Delsarte–Yudin and Cohn–Woo three-point bounds for 20 particles on the sphere S⁷ with the Yukawa repulsion exp(−2r)/r

N = 20 classical particles lie on the unit sphere in ℝ⁸, and r is the chord between two. The energy E sums exp(−2r)/r over all 190 pairs, and E₀ is its minimum.

Bounds are rounded outwards (lower ones down, upper ones up). The percentages that pairs and triples leave or close come from the printed bounds.

Write exp(−2r)/r as f(t), with t = x·y = 1 − r²/2. The zonal polynomials of S⁷ are P₁ = t, P₂ = (8t² − 1)/7, P₃ = (10t³ − 3t)/7, P₄ = (40t⁴ − 20t² + 1)/21, … By the addition theorem, each structure factor S_k = 1 + (1/10) Σ_pairs P_k(t) is a sum of squares. For h = Σ c_k P_k,
E = 200 c₀ − 10 h(1) + Σ_pairs (f − h) + 10 Σ_(k≥1) c_k S_k,
so E₀ ≥ 200 c₀ − 10 h(1) if h ≤ f and c₁, c₂, … ≥ 0.

Where should h touch f? The uniform moments are ⟨t^j⟩ = 0, 1/8, 0, 3/80, … If S₁ to S_m vanished, a particle's 19 partners would have Σ t^j = 20⟨t^j⟩ − 1 = −1, 3/2, −1, −1/4, … up to j = m. Rule m, the Gauss or Radau quadrature for these sums, puts w partners at each root t of a polynomial. As f's derivatives are nonnegative, its Hermite interpolant there is an h ≤ f. Each has c_k ≥ 0, and proves E₀ ≥ 10 Σ w f. The last column is the rule's own 1 + Σ w P_(m+1)(t), which no real configuration can make negative. All entries are calculated from the unrounded t and w.
m | polynomial | t (w) | f(t) | lower bound | S_(m+1)
1 | 19t + 1 | −1/19 (19) | 0.03785 | 7.191 | −1.7
2 | (t + 1)(36t − 1) | −1 (1.49), 1/36 (17.51) | 0.009158, 0.04410 | 7.859 | −0.69
3 | 22t² + 14t − 1 | −0.701 (2.91), 0.065 (16.09) | 0.01355, 0.04744 | 8.0263 | 1.8
At m = 4, the rule has a root outside (−1, 1). Rule 3 has S₅ = 1.3, S₆ = 0.54, S₇ = 0.97, S₈ = 1.1, S₉ = 1.1, and nothing negative up to k = 16, so by duality those degrees add nothing.

For an explicit h of degree 3, round the nodes to −0.7, −0.7, 0.1, 0.1 (doubled where h is tangent). Calculated unrounded and shown to 5 decimals, f's divided differences are
order 0: 0.01357, 0.01357, 0.05094, 0.05094
order 1: 0.01871, 0.0467, 0.10423
order 2: 0.03499, 0.07191
order 3: 0.04615
h = 0.01357 + 0.01871(t + 0.7) + 0.03499(t + 0.7)² + 0.04615(t + 0.7)²(t − 0.1)
= 0.04156 + 0.08385t + 0.09498t² + 0.04615t³
= 0.05343 + 0.09769 P₁ + 0.08311 P₂ + 0.0323 P₃.
Here f − h = (t + 0.7)²(t − 0.1)² f⁽⁴⁾(ξ)/24 ≥ 0, h(1) = 0.26653 and E₀ ≥ 8.02.

Could real particles follow rule 3? Call its shells A, B. The polynomials ℓ_a = Σ ℓ_ak P_k that are 1 on shell a and 0 on the others are 0.0846 − 1.3055 P₁, 0.9154 + 1.3055 P₁. Sums of their products would be uniform averages, so a pair in shell c, at t, would carry 20 Σ ℓ_ak ℓ_bk P_k(t)/n_k − ℓ_a(1)δ_bc − ℓ_b(1)δ_ac triangles with the other sides a and b, where n_k = 1, 8 counts harmonics. The table uses the unrounded t and ℓ.
ab on c | Gram determinant | count
AA on A | −1.164 | −0.403
AB on A | 0.076 | 2.316
BB on A | 0.494 | 13.771
AA on B | 0.076 | 0.419
AB on B | 0.494 | 2.494
BB on B | 0.988 | 12.593
The count is negative for AA on A. About one particle, each of its B partners would see others at azimuthal cosines −0.708 (×2.494), 0.061 (×12.593), so (from the unrounded values) their structure factors on S⁶ would start 0, 0, 0.17, 1.78, 1.39, 0.47.

For three distinct particles x, y, z let u = x·y, v = x·z, p = y·z − uv and q = (1 − u²)(1 − v²). The zonal polynomials of the azimuths about x become Q₀ = 1, Q₁ = p, Q₂ = (7p² − q)/6, Q₃ = (3p³ − pq)/2, Q₄ = (33p⁴ − 18p²q + q²)/16, Q₅ = (143p⁵ − 110p³q + 15pq²)/48, … Averaged over triples, M_k[i, j] = 18⟨u^i v^j Q_k⟩ + ⟨u^(i+j) (1 − u²)^k⟩ is positive semidefinite, by the same addition theorem, and the Gram determinant requires q ≥ p². A semidefinite program adds this up to total degree D, and interval arithmetic verifies its bound.
D | moments | nearest shells t (w) with w > 0.06, uncertified | lower bound | seconds
6 | 22 | −1 (0.4), −0.63 (2.6), 0.02 (9.8), 0.13 (6.3) | 8.0506 | 0.09
8 | 40 | −0.78 (2), −0.16 (4.2), 0.09 (12.5), 0.4 (0.3) | 8.1026 | 0.4
10 | 66 | −1 (0.2), −0.75 (1.8), −0.5 (0.5), −0.03 (10.8), 0.18 (5.7) | 8.1084 | 0.6
12 | 101 | …, −0.92 (0.2), −0.69 (2.1), −0.2 (0.8), 0.004 (11.7), 0.21 (4.2) | 8.11244 | 4.4
14 | 146 | …, −0.7 (2.3), −0.34 (0.2), −0.002 (12.2), 0.18 (2.2), 0.23 (2) | 8.11308 | 7.4
16 | 203 | …, −0.7 (2.3), −0.51 (0.1), −0.12 (0.5), 0.004 (12), 0.21 (4) | 8.11331 | 22

The best of 1000 numerical descents has, numerically, the same distances around every particle. Its pairs lie at t = −2/3 (×30), 0 (×100), 1/6 (×60), where f = 0.01421, 0.04179, 0.05858. Its verified energy gives 8.11331 ≤ E₀ ≤ 8.12052. Random positions average 11.905, so the correlation energy (the amount that the upper bound saves) is 3.784. Pairs alone leave 2.5% of the correlation energy. Triples close 25.8% of that at D = 6, 81.0% at D = 8, 87.1% at D = 10, 91.4% at D = 12, 92.1% at D = 14 and 92.3% at D = 16, leaving 0.19%.

At D = 8 the gain over pairs (uncertified) falls to 59% without M₀, 26% without M₁ and 65% without M₂. It stays above 95% without any one of q ≥ p², M₃ and M₄. At D = 16, S₁ to S₅ are 0, 0.0059, 0.084, 1.9, 1.0 in the relaxed optimum (where 0 means under 10⁻⁴) and 0, 0, 0.20, 1.6, 1.4 in the trial. On the trial, the certificate's slack comes from M₂ (38%), M₀ (29%), penalized triangles (21%), M₃ (12%) and smaller terms (under 1%). No pair's slack can exceed the gap, so interval bounds on it show that a ground state has every r in [0.4, 0.51] or [0.77, 2].